Raising a lower bound with T1 and T2 operators, a few at a time: 6 electrons in 6 orbitals of the molecule C=[SiH]N with its H4–C–Si–N dihedral at 80°

The molecule CH₅NSi (SMILES C=[SiH]N), turned about its C–Si bond so that the dihedral H4–C–Si–N is 80° (from 0°). Bond lengths in Å: C–Si 1.75; C–H5 1.07; Si–H6 1.45. We keep 6 electrons in 6 localized RHF/6-31G* orbitals, and freeze the other 26. Filled in the mean field: 1 = σ(C–H5), 2 = σ(Si–H6), 3 = π(C–Si). Empty: 4 = p(Si), 5 = σ*(Si–H6), 6 = σ*(C–H5).

Let a_p and b_p remove an up and a down electron from orbital p, and E_pq = a_p†a_q + b_p†b_q. Then H = Σ h_pq E_pq + ½ Σ (pq|rs) (E_pq E_rs − δ_qr E_ps) is defined by these rounded integrals, with h_pq = h_qp and (pq|rs) = (qp|rs) = (rs|pq). Any others are set to zero. That can drop small repulsion integrals, apart from their mean field, which we add to h. With that and the rounding, this H is only a model of the active space. Energies are in millihartree.
h11 = −2433, h22 = −1972, h33 = −1923, h44 = −1457, h55 = −1306, h66 = −1536, h12 = 10, h13 = −20, h14 = −66, h15 = −9, h16 = −179, h23 = −22, h24 = 13, h25 = −19, h26 = 4, h34 = 23, h35 = 86, h45 = 7, h46 = 30, h56 = 11
(11|11) = 675, (11|22) = 174, (11|33) = 409, (11|44) = 226, (11|55) = 211, (11|66) = 636, (22|22) = 596, (22|33) = 217, (22|44) = 319, (22|55) = 505, (22|66) = 172, (33|33) = 442, (33|44) = 259, (33|55) = 253, (33|66) = 408, (44|44) = 361, (44|55) = 323, (44|66) = 223, (55|55) = 474, (55|66) = 210, (66|66) = 649
(13|13) = 29, (14|14) = 11, (15|15) = 5, (16|16) = 152, (23|23) = 4, (24|24) = 25, (25|25) = 114, (34|34) = 6, (35|35) = 22, (36|36) = 18, (45|45) = 25, (46|46) = 4
(11|13) = 8, (11|14) = 58, (11|15) = 17, (11|23) = 8, (11|24) = −6, (11|25) = 19, (11|26) = −4, (11|34) = −13, (11|35) = −53, (11|46) = 7, (22|14) = −13, (22|15) = −10, (22|16) = 18, (22|23) = −18, (22|25) = −70, (22|26) = 5, (22|34) = 8, (22|35) = 33, (22|45) = −6, (22|56) = −6, (33|13) = 5, (33|14) = 17, (33|15) = 4, (33|16) = 81, (33|23) = 11, (33|25) = 25, (33|34) = −14, (33|35) = −42, (33|46) = 11, (33|56) = 4, (44|14) = −14, (44|16) = 26, (44|25) = 44, (44|34) = 7, (44|35) = 12, (55|14) = −9, (55|15) = −7, (55|16) = 29, (55|23) = −12, (55|25) = −60, (55|26) = 4, (55|34) = 5, (55|35) = 24, (55|45) = −4, (55|46) = 4, (55|56) = −4, (66|13) = 8, (66|14) = 53, (66|15) = 16, (66|16) = −13, (66|23) = 8, (66|24) = −5, (66|25) = 19, (66|26) = −4, (66|34) = −13, (66|35) = −54, (66|46) = 6
(13|15) = −9, (13|35) = −4, (13|36) = 19, (13|56) = −7, (14|35) = −9, (15|36) = −6, (16|25) = 4, (16|34) = −5, (16|35) = −18, (16|46) = 20, (16|56) = 6, (23|25) = 13, (24|45) = 22, (25|35) = −8, (34|35) = 4, (35|46) = −4, (36|56) = −7

E₀ is the lowest energy of this finite-basis H for 6 electrons with total spin 0. ⟨H⟩ is linear in the moments γ_pq = ⟨E_pq⟩ and Γ(pq|rs) = ⟨E_pq E_rs⟩ − δ_qr γ_ps, the spin-free one- and two-electron reduced density matrices (RDMs). As H is real, we can take the state to be real, with γ_pq = γ_qp and Γ(pq|rs) = Γ(rs|pq) = Γ(qp|sr). Minimizing ⟨H⟩ over all values of the moments that meet a chosen set of necessary conditions is a semidefinite program, and gives a lower bound (the variational 2-RDM method, or bootstrap).

Our operators are the excitations E_pq, the triplet excitations M_pq = √6 b_p†a_q, the singlet pairs S_pq = b_q a_p + b_p a_q, the triplet pairs T_pq = √6 a_q a_p, the hole pairs S† and T†, and c_p = √2 a_p and c†. The square roots only clear fractions. Averaging a state over all directions of its spin leaves γ and Γ unchanged, so we always do so, for trial states too. Then γ and Γ determine the averages of our operators' products, through ⟨a_p†a_q⟩ = γ_pq/2, ⟨a_p†b_r†b_s a_q⟩ = [2Γ(pq|rs) + Γ(ps|rq)]/6 and ⟨a_p†a_r†a_s a_q⟩ = [Γ(pq|rs) − Γ(ps|rq)]/6, and the same with a and b exchanged.

The N-representability conditions that we impose are:
- Sum rules, two for the number of electrons and one for the total spin: Σ γ_pp = 6, Σ_r Γ(pq|rr) = 5γ_pq and Σ_r Γ(pr|rq) = −γ_pq.
- The square O†O has ⟨O†O⟩ ≥ 0 for every real combination O of the operators in a chosen basis, so that their moment matrix ⟨A†B⟩ is positive semidefinite. It has a block for each type of operator, and the constant 1 counts as type E. Complete blocks give the P (S, T), Q (S†, T†) and G (E, M) conditions.

For a cubic operator O, the three-body terms cancel in the anticommutator {O†, O} = O†O + OO†, which we take as its square. So ⟨{O†, O}⟩ ≥ 0 is one more condition on the same moments (Erdahl). Cubic operators in the basis get blocks of their own, with entries ⟨{A†, B}⟩. The blocks Ec and Ma hold the products E_pq c_r (spin 1/2) and M_pq a_r (spin 3/2), and if complete they give the T2 condition. Sc and Ta hold S_pq c_r (spin 1/2) and T_pq a_r (spin 3/2), and give T1. Not all are independent, as S_pq c_r + S_qr c_p + S_rp c_q = 0.

This H is small enough to diagonalize, so we do that first. To make a trial state, we take the main kets of the exact lowest state, and optimize and round their amplitudes. This trial state, which we don't normalize, gives an upper bound. In its kets, pq creates the singlet pair a_p†b_q† + a_q†b_p†, and pp creates a_p†b_p†.
ψ = 1000|11 22 33⟩ − 85|22 33 66⟩ − 77|11 33 55⟩ − 20|11 33 44⟩ + 15|11 22 34⟩ − 15|11 22 55⟩ − 11|11 22 44⟩ − 11|11 22 66⟩ − 8|11 23 55⟩ + 7|33 55 66⟩ + 6|14 22 35⟩ + 6|16 22 35⟩ − 6|22 33 44⟩ − 5|11 22 45⟩ − 5|13 22 56⟩ + 4|16 22 34⟩ + 4|22 33 46⟩ + 3|11 22 35⟩ − 3|11 24 33⟩ + 3|11 25 33⟩ − 2|11 22 36⟩ − 2|16 25 33⟩ − 2|22 33 55⟩ + 2|33 44 66⟩ − |11 34 55⟩ − |22 34 66⟩ + |22 55 66⟩
Its energy is U ≈ −7833.006, and its correlation energy, counted from its first ket, is 24. The orbitals hold 1.98, 1.99, 2.00, 0.00, 0.01 and 0.02 electrons. By the gap we mean U minus the lower bound, and by a gain or loss a rise or fall of the lower bound. We also use E₀ to judge our progress and decide when to stop.

We start with every linear and quadratic operator in the basis. The bound is then −7836.02.

At each step we look for single operators or small groups that would rule out the current minimizer, and shortlist them, mainly by cheap estimates that use ψ. We try each candidate by solving again, and keep the one that raises the bound most per operator. Those that we show or work through are picked afterwards: the winner, and a sample that favours large gains and violations. Choices are made before rounding, and ties or very near ties are broken arbitrarily. Gains, losses and computed bounds follow from the rounded gaps, so a very small gain or loss shows as zero. Moments, matrix entries, weights and other diagnostics are each rounded from unrounded values, so they can disagree in the last digits, or show as zero when small. Numbers are computed in floating point unless they are called proved. Proved bounds are rounded outwards, and the windows between them come from the printed numbers, as do percentages. By the minimizer we mean the optimal moments, taken near their analytic centre if they aren't unique.

In tables, O combines the new operators, and perhaps some already in the basis, so that its square has a negative average at the minimizer.

Steps 1 to 3, showing only what we keep:
step | gap | add | O | ⟨{O†, O}⟩ | in ψ | gain
1 | 3.01 | T12a3, T24a5 | T24a5 + 0.03 T12a3 | −0.0086 | 0.0034 | 0.44
2 | 2.566 | S36c1 | S36c1 | −0.0067 | 0.00026 | 0.164
3 | 2.402 | T23a5 | T23a5 | −0.0024 | 0.00017 | 0.114

The dual solution is a certificate: it writes ⟨H⟩ as the bound plus nonnegative terms, such as weighted squares. A term's slack is its value in ψ, so the slacks add up to the gap and show where the bound, or ψ, falls short. In a tight certificate, an operator's square can therefore have a large weight only if the operator nearly annihilates ψ. A certificate's split into squares isn't unique, so squares that we quote in different places can come from different splits.

Step 4. The gap is 2.288. We try 31 candidates, and show 6.
Slack in each block or other part of the certificate, leaving out any that rounds to zero: E 0.87, M 0.37, S 0.29, S† 0.43, T 0.06, T† 0.11, Sc 0.01, Ta 0.15.
Terms with most slack, taking at most one from each block: the square of E66 + 0.92 E11 + 0.84 E16 − 1.93 + … with weight 119 has 0.36; the square of S13† + 0.52 S22† + 0.39 S11† − 0.29 S33† + … with weight 44 has 0.21.
The off-diagonal moments that lower the minimizer's energy most, relative to ψ, are Γ(11|35) = 0.030 (0.011 in ψ; coefficient −106 in ⟨H⟩, counting every term with this moment), Γ(14|35) = 0.09 (0.02 in ψ; coefficient −18 in ⟨H⟩) and Γ(11|14) = −0.009 (0.000 in ψ; coefficient 116 in ⟨H⟩).
Gains from some candidates: E22c5, E33c5, E52c2 and E55c5 → 0.329; E25c5, E44c2 and E55c2 → 0.241; S33c4 → 0.009; S56c4 → 0.082; T12a6 → 0.053; T14a6 → 0.003.
A larger group can help where its members can't. So when progress is slow, we may also add many of a block's operators at once, and repeatedly drop those that the certificate needs least. Of the groups along the way that are small enough for one step (never over 14) and keep over 15% of the gain that the pruning starts with, we take the one that gains most per operator. Blocks that are hardly violated or lack fewer than four operators are left out. A dash means that the operators added gain too little to be worth pruning, or that pruning left no such group. In blocks Ec, Ma and Sc the pruning starts from only 64 of the missing operators.
block | lowest eigenvalue if complete | missing operators | gain from all | group left by pruning | its gain | per operator
Ec | −0.036 | 216 | 2.213 | E11c1, E16c6, E33c1, E66c1 | 0.242 | 0.061
Ma | −0.026 | 90 | 1.928 | M14a6, M34a5, M41a6, M43a5, M51a5, M51a6, M53a4, M53a6, M61a4, M61a6 | 0.891 | 0.089
Sc | −0.033 | 89 | 1.931 | S11c6, S13c6, S14c3, S22c5, S33c4, S33c5, S33c6, S44c5, S56c4, S66c5 | 0.952 | 0.095
Ta | −0.0072 | 17 | 0.306 | T12a5, T12a6, T14a6, T23a4, T23a6, T25a6, T34a5, T35a6 | 0.266 | 0.033
We keep S11c6, S13c6, S14c3, S22c5, S33c4, S33c5, S33c6, S44c5, S56c4 and S66c5.

If a square averages to −v at the minimizer, forcing it up to zero should raise the bound by about kv²/2, where k is its stiffness. A new operator often gains more than that, since it allows other squares too. One extra solve gives the stiffness of every square: 1/k = gᵀ(∇²Φ)⁻¹g, where g is the gradient of that average with respect to the independent moments, and Φ = −μ Σ log det is the interior-point solver's barrier, summed over the blocks and scalar inequalities, at the central path's point with μ = gap/200.

Step 5. The gap is 1.336. We try 30 candidates, and show 6.
Terms with most slack: the square of E66 + 0.97 E11 + 0.84 E16 − 2.05 + … with weight 102 has 0.23; the square of S22c5 + 0.54 S11c6 − 0.44 S33c4 + 0.32 S13c6 + … with weight 47 has 0.14.
add | lowest eigenvector of the enlarged matrix | eigenvalue −v | eigenvector's square in ψ | k | kv²/2 | gain
M13a6, M31a6 | M31a6 + 0.2 M13a6 | −0.0014 | 0.00053 | 37000 | 0.036 | 0.042
S13c4 | 0.7 S13c4 − 0.7 S14c3 + 0.2 S22c5 + 0.2 S36c1 + … | −0.0052 | 0.0048 | 2800 | 0.038 | 0.081
S34c1 | 0.8 S14c3 + 0.4 S34c1 − 0.3 S22c5 − 0.2 S36c1 + … | −0.0024 | 0.0020 | 18000 | 0.052 | 0.081
S44c6 | 0.9 S11c6 − 0.2 S33c6 + 0.2 S14c3 + 0.013 S44c6 + … | −0.0013 | 0.0017 | 24000 | 0.020 | 0.033
S55c4 | S33c4 − 0.3 S33c5 + 0.1 S22c5 + 0.019 S55c4 + … | −0.0027 | 0.0072 | 8300 | 0.030 | 0.033
T23a4 | 0.8 T23a4 − 0.5 T24a5 − 0.3 T23a5 + … | −0.0026 | 0.00038 | 8900 | 0.030 | 0.039
We keep S13c4, which takes three electrons from σ(C–H5), π(C–Si) and p(Si). Since S13c4 takes an electron from the nearly empty p(Si), and its adjoint puts an electron into the nearly full π(C–Si), both nearly annihilate ψ, and its square averages to only 0.0033 there. The new certificate has S13c4 in the square of S22c5 + 0.87 S36c1 − 0.76 S14c3 + 0.52 S13c4 + …, with weight 20, and its cross terms with S13c4 supply 16 of the coefficient 29 of Γ(13|31) in ⟨H⟩.

Step 6. The gap is 1.255. We try 30 candidates, and show 10.
Slack by part: E 0.47, M 0.21, S 0.08, S† 0.10, Sc 0.33, Ta 0.07.
The minimizer has Γ(33|33) = 1.986 (1.997 in ψ) and Γ(33|55) = 0.018 (0.024 in ψ). For A = S22c5, B = S33c5, C = S44c5 and D = S22c3,
⟨{A†, A}⟩ = 8 − 8γ22 − 4γ55 + 4Γ(22|22) + 4Γ(22|55) = 0.00742
⟨{A†, B}⟩ = 4Γ(23|23) = 0.01116, ⟨{B†, B}⟩ = 8 − 8γ33 − 4γ55 + 4Γ(33|33) + 4Γ(33|55) = 0.0286
⟨{A†, C}⟩ = 4Γ(24|24) = −0.1784, ⟨{B†, C}⟩ = 4Γ(34|34) = −0.1061, ⟨{C†, C}⟩ = 8 − 8γ44 − 4γ55 + 4Γ(44|44) + 4Γ(44|55) = 7.93
⟨{A†, D}⟩ = −4γ35 + 4Γ(22|35) = 0.0748, ⟨{B†, D}⟩ = −4Γ(23|25) = −0.006, ⟨{C†, D}⟩ = 0, ⟨{D†, D}⟩ = 8 − 8γ22 − 4γ33 + 4Γ(22|22) + 4Γ(22|33) = 7.95
So O = A − 0.32B + 0.02C − 0.01D has ⟨{O†, O}⟩ = −0.00014, against 0.0036 in ψ.
Adding S22c3 would give the enlarged matrix the lowest eigenvalue −0.00063, whose eigenvector's square has stiffness 60000, which suggests a gain of 0.012. It gains 0.025.
Other candidates:
add | eigenvector | −v | in ψ | k | kv²/2 | gain
M53a5 | M53a5 | −0.0014 | 0.00054 | 13000 | 0.013 | 0.015
S11c4 | 0.9 S33c4 − 0.4 S11c6 + 0.2 S13c6 − 0.2 S11c4 + … | −0.0017 | 0.0056 | 12000 | 0.017 | 0.040
S15c2 | 0.9 S15c2 + 0.3 S11c6 − 0.2 S13c6 − 0.08 S33c6 + … | −0.0017 | 0.0014 | 8000 | 0.012 | 0.013
S15c6 | 0.8 S15c6 + 0.5 S11c6 − 0.2 S13c6 − 0.2 S33c6 + … | −0.0036 | 0.0011 | 4100 | 0.027 | 0.033
S23c4 | 0.8 S33c4 + 0.6 S23c4 − 0.2 S22c5 − 0.1 S13c6 + … | −0.0033 | 0.0047 | 2700 | 0.015 | 0.020
S24c3 | 0.8 S33c4 − 0.5 S24c3 − 0.2 S11c6 − 0.2 S36c1 + … | −0.0020 | 0.0049 | 4000 | 0.008 | 0.011
T12a5, T23a6 | 0.9 T12a5 + 0.4 T24a5 + 0.2 T23a6 + 0.07 T23a5 + … | −0.0048 | 0.0020 | 6700 | 0.077 | 0.094
T23a6 | T24a5 − 0.2 T23a5 + 0.08 T23a6 + … | −0.00029 | 0.00087 | 44000 | 0.002 | 0.005
T34a6 | 0.8 T34a6 + 0.6 T23a5 + 0.2 T24a5 + … | −0.0018 | 0.0018 | 1400 | 0.002 | 0.002
We keep T12a5 and T23a6. Since T23a6 takes an electron from the nearly empty σ*(C–H5), and its adjoint puts an electron into the nearly full π(C–Si), both nearly annihilate ψ, and its square averages to only 0.044 there. The new certificate has T23a6 in the square of T12a5 + 0.27 T24a5 + 0.25 T23a6 − 0.1 T23a5 + …, with weight 31, and its cross terms with T23a6 supply −4.3 of the coefficient −8 of Γ(35|64) in ⟨H⟩.

Step 7. The gap is 1.161. We try 30 candidates, and show 7.
The minimizer has Γ(33|33) = 1.988 (1.997 in ψ) and γ44 = 0.007 (0.002 in ψ). For A = S11c6, B = S33c4, C = S33c6 and D = S11c4,
⟨{A†, A}⟩ = 8 − 8γ11 − 4γ66 + 4Γ(11|11) + 4Γ(11|66) = 0.00261
⟨{A†, B}⟩ = 0, ⟨{B†, B}⟩ = 8 − 8γ33 − 4γ44 + 4Γ(33|33) + 4Γ(33|44) = 0.00310
⟨{A†, C}⟩ = 4Γ(13|13) = 0.01106, ⟨{B†, C}⟩ = −4γ46 + 4Γ(33|46) = −0.00311, ⟨{C†, C}⟩ = 8 − 8γ33 − 4γ66 + 4Γ(33|33) + 4Γ(33|66) = 0.0543
⟨{A†, D}⟩ = −4γ46 + 4Γ(11|46) = −0.0017, ⟨{B†, D}⟩ = 4Γ(13|13) = 0.0111, ⟨{C†, D}⟩ = 0, ⟨{D†, D}⟩ = 8 − 8γ11 − 4γ44 + 4Γ(11|11) + 4Γ(11|44) = 0.071
So O = A − 0.6B − 0.24C + 0.1D has ⟨{O†, O}⟩ = −0.00031, against 0.0028 in ψ.
Adding S11c4 would give eigenvalue −0.0010 and stiffness 14000, so we expect 0.007. It gains 0.024.
Other candidates:
add | eigenvector | −v | in ψ | k | kv²/2 | gain
M53a5 | M53a5 | −0.0015 | 0.00054 | 12000 | 0.014 | 0.015
S15c6 | 0.8 S15c6 + 0.6 S11c6 − 0.2 S13c6 − 0.2 S33c6 + … | −0.0033 | 0.00086 | 4800 | 0.026 | 0.032
S23c4 | 0.8 S33c4 + 0.6 S23c4 − 0.2 S22c5 − 0.1 S13c6 + … | −0.0032 | 0.0039 | 2500 | 0.013 | 0.016
S55c4 | 0.9 S33c4 − 0.3 S33c5 + 0.2 S22c5 + 0.019 S55c4 + … | −0.0022 | 0.0067 | 4700 | 0.011 | 0.012
T23a4 | 0.8 T23a4 − 0.5 T24a5 + 0.4 T12a5 − 0.2 T23a5 + … | −0.0024 | 0.00025 | 7300 | 0.021 | 0.036
T25a6 | 0.9 T24a5 + 0.5 T25a6 + 0.2 T12a5 + 0.09 T23a5 + … | −0.0011 | 0.00086 | 38000 | 0.023 | 0.044
We keep T25a6, which takes three electrons from σ(Si–H6), σ*(Si–H6) and σ*(C–H5).

Step 8. The gap is 1.117. We try 30 candidates, and show 13.
(a) The minimizer has γ66 = 0.0158 (0.0151 in ψ) and Γ(14|14) = −0.032 (−0.012 in ψ; coefficient 11 in ⟨H⟩). For A = S11c6, B = S33c6 and C = S44c6,
⟨{A†, A}⟩ = 8 − 8γ11 − 4γ66 + 4Γ(11|11) + 4Γ(11|66) = 0.0027
⟨{A†, B}⟩ = 4Γ(13|13) = 0.0114, ⟨{B†, B}⟩ = 8 − 8γ33 − 4γ66 + 4Γ(33|33) + 4Γ(33|66) = 0.054
⟨{A†, C}⟩ = 4Γ(14|14) = −0.128, ⟨{B†, C}⟩ = 4Γ(34|34) = −0.09, ⟨{C†, C}⟩ = 8 − 8γ44 − 4γ66 + 4Γ(44|44) + 4Γ(44|66) = 7.92
So O = A − 0.2B + 0.01C has ⟨{O†, O}⟩ = −0.0011, against 0.00080 in ψ.
Adding S44c6 would give eigenvalue −0.0014 and stiffness 25000, so we expect 0.025. It gains 0.045.
(b) The minimizer has Γ(13|56) = 0.0060 (0.0032 in ψ; coefficient −14 in ⟨H⟩) and Γ(56|65) = −0.0021 (0.0000 in ψ; coefficient 0 in ⟨H⟩). For A = E65c2 and B = E13c2,
⟨{A†, A}⟩ = 2γ66 + Γ(22|55) − Γ(22|66) + 2Γ(56|65) = 0.0033
⟨{A†, B}⟩ = 2Γ(13|56) = 0.0121, ⟨{B†, B}⟩ = 2γ11 − Γ(11|22) + 2Γ(13|31) + Γ(22|33) = 0.029
So O = A − 0.4B has ⟨{O†, O}⟩ = −0.0017, against 0.0024 in ψ.
Adding E13c2 and E65c2 would give eigenvalue −0.0014 and stiffness 12000, so we expect 0.012. They gain 0.014, though neither helps alone.
Gains from other candidates: M53a5 → 0.013; S11c4, S23c4 and S24c3 → 0.052; S15c6 → 0.036; S23c4 → 0.015; S44c3 → 0.024; S46c1 → 0.021; S55c3 → 0.016; S56c1 → 0.020; S66c3 → 0.013; T14a6 → 0.003; T23a4 → 0.039.
We keep S44c6, which takes three electrons from p(Si) and σ*(C–H5).

Step 9. The gap is 1.072. We try 30 candidates, and show 10.
(a) The minimizer has γ44 = 0.006 (0.002 in ψ). For A = T23a4 and B = T12a5,
⟨{A†, A}⟩ = 6 − 3γ22 − 3γ33 − 3γ44 + Γ(22|33) + Γ(22|44) − Γ(23|32) − Γ(24|42) + Γ(33|44) − Γ(34|43) = −0.0004
⟨{A†, B}⟩ = −Γ(13|54) + Γ(14|53) = −0.0020, ⟨{B†, B}⟩ = 6 − 3γ11 − 3γ22 − 3γ55 + Γ(11|22) + Γ(11|55) − Γ(12|21) − Γ(15|51) + Γ(22|55) − Γ(25|52) = 0.003
So O = A + 0.4B has ⟨{O†, O}⟩ = −0.0015, against 0.00059 in ψ.
Adding T23a4 would give eigenvalue −0.0022 and stiffness 6800, so we expect 0.016. It gains 0.027.
(b) The minimizer has Γ(35|53) = −0.0086 (−0.0116 in ψ; coefficient 22 in ⟨H⟩) and Γ(55|55) = 0.0133 (0.0125 in ψ). For A = M53a5,
⟨{A†, A}⟩ = 3γ55 − Γ(33|55) − 2Γ(35|53) − 3Γ(55|55) = −0.0011
So O = A has ⟨{O†, O}⟩ = −0.0011, against 0.00054 in ψ.
Adding M53a5 would give eigenvalue −0.0011 and stiffness 12000, so we expect 0.007. It gains 0.011.
(c) The minimizer has γ44 = 0.006 (0.002 in ψ). For A = S22c4, B = S35c1 and C = S55c4,
⟨{A†, A}⟩ = 8 − 8γ22 − 4γ44 + 4Γ(22|22) + 4Γ(22|44) = 0.0451
⟨{A†, B}⟩ = 0, ⟨{B†, B}⟩ = 4 − 2γ11 − 2γ33 − 2γ55 + Γ(11|33) + Γ(11|55) + 2Γ(33|55) + 2Γ(35|53) = 0.021
⟨{A†, C}⟩ = 4Γ(25|25) = −0.621, ⟨{B†, C}⟩ = 2Γ(14|35) = 0.10, ⟨{C†, C}⟩ = 8 − 4γ44 − 8γ55 + 4Γ(44|55) + 4Γ(55|55) = 7.94
So O = A − 0.3B + 0.08C has ⟨{O†, O}⟩ = −0.0064, against 0.0042 in ψ.
Adding S22c4, S35c1 and S55c4 would give eigenvalue −0.0075 and stiffness 790, so we expect 0.022. They gain 0.056, and separately they gain 0.011, 0.007 and 0.004.
Gains from other candidates: S11c5 → 0.009; S15c6 → 0.035; S22c3 → 0.020; S23c4 → 0.015; S23c5 → 0.007; S34c6 → 0.018; S46c3 → 0.009.
We keep S15c6, which takes three electrons from σ(C–H5), σ*(Si–H6) and σ*(C–H5). The new certificate has S15c6 in the square of S15c6 + 0.7 S11c6 + 0.52 S22c5 + 0.38 S36c1 − 0.17 S13c6 + …, with weight 12, and its cross terms with S15c6 supply −17 of the coefficient −106 of Γ(11|35) in ⟨H⟩.

Step 10. The gap is 1.037. We try 48 candidates, and show 8.
The minimizer has Γ(33|55) = 0.020 (0.024 in ψ) and Γ(23|55) = 0.0043 (0.0029 in ψ; coefficient −24 in ⟨H⟩). For A = S23c5, B = S12c6, C = S16c5 and D = S22c5,
⟨{A†, A}⟩ = 4 − 2γ22 − 2γ33 − 2γ55 + 2Γ(22|33) + Γ(22|55) + 2Γ(23|32) + Γ(33|55) = 0.0026
⟨{A†, B}⟩ = Γ(13|65) = 0.0011, ⟨{B†, B}⟩ = 4 − 2γ11 − 2γ22 − 2γ66 + 2Γ(11|22) + Γ(11|66) + 2Γ(12|21) + Γ(22|66) = 0.0005
⟨{A†, C}⟩ = 2Γ(12|63) + 2Γ(13|62) = 0.0018, ⟨{B†, C}⟩ = γ25 − Γ(11|25) − Γ(12|51) + Γ(26|65) = −0.0006, ⟨{C†, C}⟩ = 4 − 2γ11 − 2γ55 − 2γ66 + Γ(11|55) + 2Γ(11|66) + 2Γ(16|61) + Γ(55|66) = 0.0023
⟨{A†, D}⟩ = −4γ23 + 4Γ(22|23) + 2Γ(23|55) = 0.0050, ⟨{B†, D}⟩ = 2Γ(12|65) = 0.0007, ⟨{C†, D}⟩ = 4Γ(12|62) = 0.0001, ⟨{D†, D}⟩ = 8 − 8γ22 − 4γ55 + 4Γ(22|22) + 4Γ(22|55) = 0.0083
So O = A − 0.6B − 0.6C − 0.5D has ⟨{O†, O}⟩ = −0.0027, against 0.0023 in ψ.
Adding S12c6, S16c5 and S23c5 would give eigenvalue −0.0022 and stiffness 3800, so we expect 0.009. They gain 0.032, and separately they gain 0.008, 0.007 and 0.008.
Other candidates:
add | eigenvector | −v | in ψ | k | kv²/2 | gain
M53a5 | M53a5 | −0.0011 | 0.00054 | 11000 | 0.007 | 0.008
S23c4 | 0.7 S33c4 + 0.6 S23c4 − 0.5 S22c5 + 0.1 S14c3 + … | −0.0020 | 0.0029 | 3400 | 0.007 | 0.012
S34c6 | 0.7 S15c6 + 0.5 S13c6 + 0.4 S34c6 + 0.3 S14c3 + … | −0.0020 | 0.0010 | 5100 | 0.010 | 0.025
S36c4 | 0.5 S15c6 − 0.5 S36c4 + 0.4 S14c3 − 0.3 S13c4 + … | −0.0014 | 0.0013 | 12000 | 0.012 | 0.025
S44c3 | 0.8 S22c5 − 0.4 S14c3 + 0.3 S44c3 − 0.2 S33c5 + … | −0.0012 | 0.0025 | 15000 | 0.011 | 0.031
S46c1 | 0.8 S11c6 − 0.5 S46c1 − 0.2 S33c6 − 0.1 S13c6 + … | −0.0014 | 0.00054 | 13000 | 0.013 | 0.027
T23a4 | 0.7 T23a4 − 0.6 T24a5 + 0.4 T12a5 − 0.2 T23a5 + … | −0.0016 | 0.00038 | 9800 | 0.013 | 0.027
We keep S44c3, which takes three electrons from π(C–Si) and p(Si). The new certificate has S44c3 in the square of S22c5 − 0.52 S14c3 + 0.43 S36c1 + 0.16 S44c3 + …, with weight 50.

Step 11. The gap is 1.006. We try 30 candidates, and show 10.
add | eigenvector | −v | in ψ | k | kv²/2 | gain
M53a5 | M53a5 | −0.0012 | 0.00054 | 9800 | 0.007 | 0.009
S22c3 | 0.8 S22c5 + 0.3 S11c6 − 0.3 S33c4 − 0.007 S22c3 + … | −0.00019 | 0.0019 | 89000 | 0.002 | 0.005
S22c4 | 0.9 S33c4 − 0.3 S22c5 − 0.2 S22c4 − 0.2 S13c6 + … | −0.0011 | 0.0036 | 6600 | 0.004 | 0.011
S22c4, S35c1, S55c4 | 0.9 S22c4 − 0.3 S35c1 − 0.3 S33c4 + 0.2 S44c3 + … | −0.0060 | 0.0030 | 980 | 0.018 | 0.046
S23c5 | 0.7 S23c5 − 0.6 S22c5 + 0.3 S15c6 − 0.2 S44c3 + … | −0.0015 | 0.0013 | 8000 | 0.009 | 0.009
S25c3 | 0.8 S25c3 + 0.3 S44c3 + 0.3 S22c5 − 0.3 S15c6 + … | −0.0013 | 0.0017 | 7800 | 0.007 | 0.011
S36c4 | 0.5 S36c4 − 0.5 S15c6 + 0.3 S13c4 − 0.3 S14c3 + … | −0.0014 | 0.0015 | 12000 | 0.012 | 0.023
S66c1 | 0.7 S66c1 − 0.5 S36c1 − 0.4 S15c6 + 0.2 S11c6 + … | −0.0011 | 0.0010 | 6100 | 0.004 | 0.014
T12a6 | 0.7 T12a6 − 0.5 T24a5 + 0.3 T23a5 − 0.3 T12a5 + … | −0.0021 | 0.00061 | 2800 | 0.006 | 0.015
T23a4 | 0.7 T23a4 − 0.6 T24a5 + 0.4 T12a5 − 0.2 T23a5 + … | −0.0017 | 0.00034 | 10000 | 0.014 | 0.036
We keep T23a4, which takes three electrons from σ(Si–H6), π(C–Si) and p(Si).

Step 12. The gap is 0.970. We try 50 candidates, and show 4.
Gains from some candidates: S22c3 and S22c4 → 0.023; S22c4, S35c1 and S55c4 → 0.038; S34c6 → 0.018; S46c1 → 0.020.
We again add many operators at once and prune them. In blocks Ec, Ma and Sc the pruning starts from only 64 of the missing operators.
block | lowest eigenvalue if complete | missing operators | gain from all | group left by pruning | its gain | per operator
Ec | −0.014 | 216 | 0.897 | E22c5, E33c5, E52c2, E55c5 | 0.050 | 0.013
Ma | −0.0080 | 90 | 0.678 | M11a4, M11a6, M22a3, M23a5, M34a5, M43a5, M51a5, M51a6, M52a3, M53a4, M53a5, M53a6, M55a6 | 0.163 | 0.013
Sc | −0.010 | 75 | 0.624 | S11c4, S16c4, S33c1, S44c1, S46c1, S66c1, S66c4 | 0.217 | 0.031
Ta | −0.0036 | 13 | 0.062 | T12a6, T13a6 | 0.018 | 0.0090
We keep S11c4, S16c4, S33c1, S44c1, S46c1, S66c1 and S66c4.

Step 13. The gap is 0.753. We try 54 candidates, and show 7.
Terms with most slack: the square of S22c5 − 0.38 S66c1 − 0.27 S33c4 − 0.25 S14c3 + … with weight 65 has 0.14; the square of E16 + 0.22 E14 + 0.14 E25 − 0.16 + … with weight 378 has 0.09; the square of T24a5 + 0.33 T12a5 − 0.12 T23a4 + 0.1 T23a5 + … with weight 105 has 0.05.
Gains from some candidates: M51a6 and M53a5 → 0.013; S22c4, S35c1 and S55c4 → 0.035; S23c5, S44c2 and S55c2 → 0.054; S35c4 → 0.014; T12a6 → 0.014; T13a5 → 0.006; T34a5 → 0.011.
We again add many operators at once and prune them. In blocks Ec, Ma and Sc the pruning starts from only 64 of the missing operators.
block | lowest eigenvalue if complete | missing operators | gain from all | group left by pruning | its gain | per operator
Ec | −0.012 | 216 | 0.680 | E22c2, E25c5, E33c2, E55c2 | 0.046 | 0.012
Ma | −0.0070 | 90 | 0.505 | M11a3, M22a3, M23a5, M24a5, M34a5, M43a4, M43a5, M51a5, M51a6, M52a3, M53a4, M53a5, M53a6, M61a4 | 0.143 | 0.010
Sc | −0.0085 | 68 | 0.407 | S22c3, S55c2, S55c3, S56c1, S66c3 | 0.086 | 0.017
Ta | −0.0035 | 13 | 0.070 | T12a6, T13a6 | 0.023 | 0.012
We keep S23c5, S44c2 and S55c2.

Step 14. The gap is 0.699. We try 51 candidates, and show 9.
Slack by part: E 0.17, M 0.11, S 0.02, S† 0.04, T† 0.01, Sc 0.27, Ta 0.08.
add | eigenvector | −v | in ψ | k | kv²/2 | gain
E22c2, E25c5, E33c2, E55c2 | 0.8 E22c2 − 0.5 E55c2 − 0.4 E33c2 + 0.1 E25c5 | −0.0029 | 0.0013 | 6100 | 0.026 | 0.043
M23a5, M52a3, M52a4 | M23a5 − 0.2 M52a4 + 0.08 M52a3 | −0.0042 | 0.0020 | 1600 | 0.014 | 0.022
S12c4, S12c6 | 0.7 S12c6 − 0.4 S23c5 − 0.4 S12c4 + 0.2 S16c4 + … | −0.0021 | 0.00090 | 4900 | 0.011 | 0.035
S12c4, S12c6, S15c2 | 0.6 S12c6 − 0.4 S23c5 − 0.3 S15c2 − 0.3 S12c4 + … | −0.0024 | 0.00079 | 5500 | 0.016 | 0.045
S12c6 | 0.7 S12c6 − 0.4 S23c5 − 0.3 S15c6 + 0.2 S16c4 + … | −0.0013 | 0.00071 | 7500 | 0.006 | 0.018
S22c3, S22c4, S55c3 | 0.9 S55c3 − 0.2 S22c4 − 0.2 S55c2 − 0.2 S44c3 + … | −0.0046 | 0.0023 | 1000 | 0.011 | 0.039
S22c3, S55c3, S56c1 | 0.8 S55c3 − 0.4 S33c4 − 0.3 S56c1 − 0.2 S44c3 + … | −0.0041 | 0.0023 | 1600 | 0.013 | 0.047
S22c4, S35c1, S55c3, S55c4 | 0.9 S22c4 − 0.3 S35c1 + 0.2 S55c3 − 0.2 S33c4 + … | −0.0062 | 0.0018 | 1100 | 0.021 | 0.073
T13a5, T14a6, T34a5 | 0.6 T34a5 − 0.5 T14a6 − 0.4 T24a5 + 0.4 T12a5 + … | −0.0024 | 0.00069 | 3500 | 0.010 | 0.027
We keep S22c4, S35c1, S55c3 and S55c4. To see why S22c4 and S55c4 go together, note that (S22c4)†|11 33 55⟩ = (S55c4)†|11 22 33⟩. These kets have amplitudes −77 and 1000 in ψ, so they cancel in the adjoint of S22c4 + 0.077 S55c4. Its square averages to 0.0042 in ψ, against 0.051 for S22c4 alone.

Step 15. The gap is 0.626. We try 30 candidates, and show 6.
add | eigenvector | −v | in ψ | k | kv²/2 | gain
E51c6 | E51c6 | −0.00076 | 0.00073 | 9800 | 0.003 | 0.004
M51a6, M53a5, M65a6 | 0.8 M53a5 − 0.5 M51a6 − 0.3 M65a6 | −0.0017 | 0.00037 | 13000 | 0.019 | 0.027
S12c6 | 0.8 S12c6 − 0.3 S23c5 − 0.2 S22c4 + 0.2 S66c1 + … | −0.0020 | 0.00068 | 6200 | 0.012 | 0.036
S26c1 | 0.8 S26c1 − 0.6 S66c1 + 0.2 S46c1 + 0.1 S15c6 + … | −0.0018 | 0.00090 | 1900 | 0.003 | 0.005
S56c3 | 0.5 S66c1 + 0.3 S11c6 + 0.3 S23c5 − 0.3 S56c3 + … | −0.00044 | 0.00087 | 24000 | 0.002 | 0.012
T12a6 | 0.9 T12a6 + 0.4 T23a5 − 0.2 T12a5 − 0.2 T24a5 + … | −0.0023 | 0.00058 | 6500 | 0.017 | 0.029
We keep S12c6, which takes three electrons from σ(C–H5), σ(Si–H6) and σ*(C–H5).

Step 16. The gap is 0.590. We try 48 candidates, and show 5.
Gains from some candidates: M11a3, M44a5 and M53a5 → 0.034; S15c2 → 0.011; S25c1, S26c1 and S26c3 → 0.016; S36c4 → 0.008; T12a6 → 0.010.
We again add many operators at once and prune them. In blocks Ec and Ma the pruning starts from only 64 of the missing operators.
block | lowest eigenvalue if complete | missing operators | gain from all | group left by pruning | its gain | per operator
Ec | −0.0058 | 216 | 0.517 | E15c1, E22c5, E23c5, E33c5, E52c2, E54c4, E55c5 | 0.035 | 0.0050
Ma | −0.0036 | 90 | 0.354 | M11a4, M11a6, M34a5, M35a6, M51a5, M53a6, M55a6 | 0.082 | 0.012
Sc | −0.0045 | 60 | 0.244 | S22c3, S33c2, S35c4, S45c2, S45c3, S56c1, S66c3 | 0.088 | 0.013
Ta | −0.0021 | 13 | 0.042 | T12a6, T13a6 | 0.015 | 0.0075
We keep S22c3, S33c2, S35c4, S45c2, S45c3, S56c1 and S66c3.

At step 6 we also tried adding many operators at once and pruning them, but got no better small group. With 44 operators added, the bound is −7833.508 and the gap is 0.502. We stop here to keep the program small.

To judge what completing one block would gain, we can add up kv²/2 over the negative eigenvectors that it would have at the last minimizer:
block | lowest eigenvalue | Σ kv²/2 | gain
Ec | −0.0050 | 0.55 | 0.430
Ma | −0.0031 | 0.19 | 0.296
Sc | −0.0032 | 0.074 | 0.156
Ta | −0.0018 | 0.022 | 0.050
Completing every cubic block would leave a gap of 0.069.

A cheaper search takes the candidate with the highest score per operator at each step, without trying the others. Let −v be the lowest eigenvalue that the candidate's block would have at the minimizer, and s the average in ψ of that eigenvector's square. To offset the factors √6, we divide the violations in blocks Ma and Ta by 1.5 before comparing them. From the same start, each score picks up to 14 operators, and stops sooner if it finds no candidate that fits. These are its picks, and the gap after each:
By the violation v: S44c2 and S55c2 → 2.818; S45c2 → 2.625; E22c5, E33c5 and E52c2 → 2.309; E55c5 → 2.095; S56c2 → 2.034; S13c2 → 1.926; S11c6 and S33c6 → 1.767; S33c2 → 1.648; S36c1 → 1.613; S25c4 → 1.515.
By the relative violation v/(v + s): S36c1 → 2.960; S45c2 → 2.870; T13a6 → 2.829; T35a6 → 2.809; M22a3 → 2.784; M22a5 → 2.768; S13c4 → 2.726; T14a6 → 2.701; T34a5 → 2.639; T23a5 → 2.635; T34a6 → 2.624; T15a6 → 2.573; T13a4 → 2.487; S13c6 → 2.448.
By their product v²/(v + s): E22c5, E33c5, E52c2 and E55c5 → 2.396; S45c2 → 2.281; S44c2 and S55c2 → 2.095; S56c2 → 2.034; S13c2 → 1.926; S25c4 → 1.815; E13c2 and E65c2 → 1.688; S23c4 → 1.626; S33c2 → 1.575.
By the estimate kv²/2, capped at gap × v/(v + s): T12a3 and T24a5 → 2.566; E36c1 → 2.403; E63c1 → 2.292; E31c6 → 2.155; E51c1 → 1.983; E25c5, E44c2 and E55c2 → 1.757; E23c3 → 1.534; E35c5 → 1.461; M53a5 → 1.405; M15a6 → 1.355; E55c3 → 1.313.
The search above, which also added many operators at once and pruned them, left 1.336 after 14 operators.

The sum-of-squares certificate for the conditions that we chose, rounded to rational numbers and verified in exact arithmetic, proves E₀ ≥ −7833.508. These are some of its main squares:
weight | operator | slack
454 | E16 + 0.15 E14 + 0.09 E61 − 0.2 + … | 0.06
96 | M16 − 0.09 M61 − 0.07 M34 − 0.06 M35 + … | 0.02
54 | S11c6 − 0.37 S46c1 − 0.29 S45c2 + 0.22 S66c1 + … | 0.03
50 | S66c1 − 0.54 S16c4 − 0.32 S22c5 − 0.29 S45c2 + … | 0.03
37 | S22c5 + 0.53 S55c2 + 0.48 S36c1 − 0.45 S13c6 + … | 0.06
18 | S45c2 − 0.56 S56c1 + 0.44 S15c6 − 0.35 S44c3 + … | 0.02
Note that M16|22 33 66⟩ = −M61|11 22 33⟩. These kets have amplitudes −85 and 1000 in ψ, so they cancel in M16 − 0.085 M61. Its square averages to 0.00026 in ψ, against 0.043 for M16 alone.

With the trial state, we have proved −7833.508 ≤ E₀ ≤ −7833.005, a window of 0.503, or 2.1% of ψ's correlation energy. Our earlier diagonalization gave E₀ ≈ −7833.067, so the lower bound is off by 0.441 and the upper by 0.062.